Seven quantum particles joined as a network of 8 bonds: bounds from springs

Seven distinguishable particles of mass 1, except that number 7 has mass 4, move in the two-dimensional continuum at zero total momentum. They are bonded along 12, 16, 27, 34, 37, 45, 57, 67, and H = Σpᵢ²/2mᵢ + Σ_bonds v(r), with ħ = 1. Bound the ground-state energy E for v = √r and v = r.

Bounds are rounded outwards (lower ones down, upper ones up), and the constants in their formulas in the safe direction. Percentages come from the printed numbers.

If the kinetic energy is at least Σap², with each p conjugate to its bond, then E is at least the sum of the lowest levels e(a) of ap² + v. The naive split divides each particle's 1/2m equally among its bonds. Any springs kr²/2 on the bonds give a split that wastes nothing: if their ground state has ⟨r²⟩ = D on a bond, then a = kD²/2 and p = Σₗ⟨rₗ·r⟩pₗ/⟨r²⟩ (optimized Hall–Post). In the tables D, a and e are rounded down in turn, and sums count each bond of a row. For k = 1 the normal modes' z = ω² solve (z − 2)²(z² − 4z + 2)(z² − 5z + 5) = 0, and are 0.586, 1.38, 2, 2, 3.41, 3.62, so Σω = ΣD ≈ 8.52.
bonds | naive a | D | a
12, 16, 34, 45 | 1/4 + 1/4 = 1/2 | 1.20119 | 0.72142
27, 37, 57, 67 | 1/4 + 1/32 = 9/32 | 0.92861 | 0.43115

For v = √r, scaling gives e(a) ≥ 1.51575 a^(1/5). The best springs obey k ∝ 1/D^(3/4), solved by iteration (0.05 s) and rounded.
bond | naive e | e at k = 1 | tuned k | D | a | e
12 (×4) | 1.319 | 1.4199 | 0.78 | 1.3311 | 0.6910 | 1.4077
27 (×4) | 1.176 | 1.2810 | 1 | 0.9526 | 0.4537 | 1.2941
Summing over bonds gives E ≥ 9.980 (naive), 10.8036 (k = 1) and 10.8072 (tuned k). Parabolas α + 0.349 kr²/2 that touch v lie above it, so envelope theory gives Σα + Σω ≤ 7.056 + 7.964 × √0.349, and E ≤ 11.761. A Gaussian with variances sD has ⟨H⟩ ≤ 1.9910/s + 8.8909 s^(1/4), so E ≤ 10.872 at s = 0.916. Write it as exp(−ρ²/4s). Any function of this hyperradius ρ sees at most −0.66367∇² + 4.8532 √ρ in 12 dimensions, the operator that reproduces those terms, so E ≤ 10.857.
Thus 10.8072 ≤ E ≤ 10.857. Relative to the best upper bound, the three splits fall short by 8.1%, 0.49% and 0.46%, and the envelope misses by 8.3%. Tuning the springs closes 7% of the gap left at k = 1.

For v = r, scaling gives e(a) ≥ 1.73721 a^(1/3). The best springs obey k ∝ 1/√D, solved by iteration (0.05 s) and rounded.
bond | naive e | e at k = 1 | tuned k | D | a | e
12 (×4) | 1.378 | 1.55805 | 0.86 | 1.27875 | 0.70313 | 1.54477
27 (×4) | 1.138 | 1.31238 | 1 | 0.94337 | 0.44497 | 1.32626
Summing over bonds gives E ≥ 10.064 (naive), 11.48172 (k = 1) and 11.48412 (tuned k). Parabolas α + 1.04 kr²/2 that touch v lie above it, so envelope theory gives Σα + Σω ≤ 4.160 + 8.173 × √1.04, and E ≤ 12.495. A Gaussian with variances sD has ⟨H⟩ ≤ 2.04311/s + 10.5384 √s, so E ≤ 11.527 at s = 0.532. Functions of its hyperradius see at most −0.681037∇² + 3.10615 ρ in 12 dimensions, so E ≤ 11.517.
Thus 11.48412 ≤ E ≤ 11.517. Relative to the best upper bound, the three splits fall short by 13%, 0.31% and 0.29%, and the envelope misses by 8.5%. Tuning the springs closes 7% of the gap left at k = 1.